The ground-state spin of Cr₈Ni₄ as a ring of 4 linked triangles

Sites 1, 2, 4, 6, 7, 8, 10, 12 are Cr³⁺ (s = 3/2); sites 3, 5, 9, 11 are Ni²⁺ (s = 1). H = Σ J Sᵢ·Sⱼ over 16 bonds (model values, cm⁻¹):
J = 16 on 1–3, 2–3, 4–5, 5–6, 7–9, 8–9, 10–11, 11–12
J = 10 on 1–2, 1–12, 4–6, 6–7, 7–8, 10–12
J = −4 on 3–4, 9–10
Without diagonalizing, which total spin from 0 to 16 has the least energy E(S)? M is the total Sᶻ.

Bounds are rounded outwards (lower ones down, upper ones up). Differences and the percentage come from the printed bounds.

Lieb–Mattis fails on the loop 1–2–3–1, with its 3 antiferromagnetic bonds. A best collinear state turns 3, 4, 6, 9, 10, 12 down and frustrates 1–2, 4–6, 7–8, 10–12, for an energy −339 + 2×90 = −159 and |M| = 0. A matrix-product state certifies E(0) ≤ −280.64. Any sector with a lower bound above that is out.

Split H − 24.5M into solvable pieces, whose minima add up to a lower bound. S(A) sums the spins on the sites A, and a ⊗ b → c gives the sizes of two spins and of their sum. M′ is a piece's own M:
  4 S₁·S₁₂ − 4.5M′ is least at 3/2 ⊗ 3/2 → 1: 4×(−2.75) − 4.5×1 = −15.5; likewise S₆·S₇
  3 S₂·S₃ − 4.5M′ is least at 3/2 ⊗ 1 → 1/2: 3×(−2.5) − 4.5×(1/2) = −9.75; likewise S₈·S₉
  −4 S₃·S₄ is least at 1 ⊗ 3/2 → 5/2: 4×(−1.5) = −6; likewise S₉·S₁₀
  3 S₄·S₅ − 4.5M′ is least at 3/2 ⊗ 1 → 1/2: 3×(−2.5) − 4.5×(1/2) = −9.75; likewise S₁₀·S₁₁
  3 S₁·S(3,12) is least at 3/2 ⊗ 5/2 → 1: 3×(−5.25) = −15.75; likewise S₇·S(6,9)
  3 S₃·S(1,2) is least at 1 ⊗ 3 → 2: 3×(−4) = −12; likewise S₉·S(7,8)
  3 S₅·S(4,6) is least at 1 ⊗ 3 → 2: 3×(−4) = −12; likewise S₁₁·S(10,12)
  3 S₆·S(5,7) is least at 3/2 ⊗ 5/2 → 1: 3×(−5.25) = −15.75; likewise S₁₂·S(1,11)
  5 S(1,2,3)² − 20M′ is least at spin 1: 5×2 − 20×1 = −10; likewise S(7,8,9)²
  5 S(4,5,6)² − 20M′ is least at spin 1: 5×2 − 20×1 = −10; likewise S(10,11,12)²
Bonds in several pieces get their full J: 10 + 2×3 = 16 on 1–3, 2–3, 4–5, 5–6; 4 + 2×3 = 10 on 1–12 (and bonds equivalent by symmetry). The pieces' fields total 20 + 4.5 = 24.5 on every site. Subtract the squares' s(s+1) terms, 190. The sum is −2×15.5 − 2×9.75 − 2×6 − 2×9.75 − 2×15.75 − 2×12 − 2×12 − 2×15.75 − 2×10 − 2×10 − 190 = −423, so at M = S, E(S) ≥ −423 + 24.5S. That reaches −280.64 at S ≈ 5.81, and excludes S ≥ 6.

A moment bound minimizes ⟨H⟩ requiring only ⟨O†O⟩ ≥ 0 for spin polynomials O of a given degree (at degree 3, scalars and vectors on connected sites), and that S² acts as S(S+1) in the moments used. Optimality adds two facts about a sector's lowest state: ⟨[H, Sᵢ·Sⱼ×Sₖ]⟩ = 0, and ⟨[O, [H, O]]⟩ ≥ 0 for O = Σ c Sᵢ·Sⱼ. Certified bounds on E(S) (costs are for S = 0), with a dash where one wasn't run:
S | multiplets | degree 1 (36 moments, <0.1 s) ≥ | degree 2 (1167, 2 s) ≥ | + optimality (1167, 2 s) ≥ | + degree 3 (3054, 13 s) ≥ | trial ≤
0 | 21,358 | −349.31 | −288.17 | −287.28 | −282.41 | −280.64
1 | 59,682 | −349.28 | −286.98 | −285.99 | −281.31 | −278.33
2 | 86,250 | −347.13 | −283.42 | −282.32 | −278.21 | –
3 | 97,349 | −341.69 | −276.92 | – | – | –
4 | 93,643 | −332.71 | −266.11 | – | – | –
5 | 79,254 | −319.79 | −249.72 | – | – | –
The spins not listed are already excluded.

Degree 1 removes none; degree 2 removes S = 3, 4 and 5; optimality removes none; degree 3 removes S = 2. E(0) is enclosed to 1.77 cm⁻¹ (0.63% of 280.64). The bounds don't decide between S = 0 and 1. The trial energy for S = 1 is 2.31 cm⁻¹ above that for 0, and E(1) is enclosed to 2.98.

Uncertified, symmetrized ⟨Sᵢ·Sⱼ⟩ at S = 0 in the last relaxation (trial state in brackets), for one bond of each symmetry class: −1.38 (−1.22) on 1–2, −0.99 (−1.01) on 1–3, −2.72 (−2.72) on 1–12, −1.57 (−1.62) on 2–3, 1.01 (0.99) on 3–4, −1.36 (−1.36) on 4–5, −1.41 (−1.36) on 4–6, −1.21 (−1.22) on 5–6.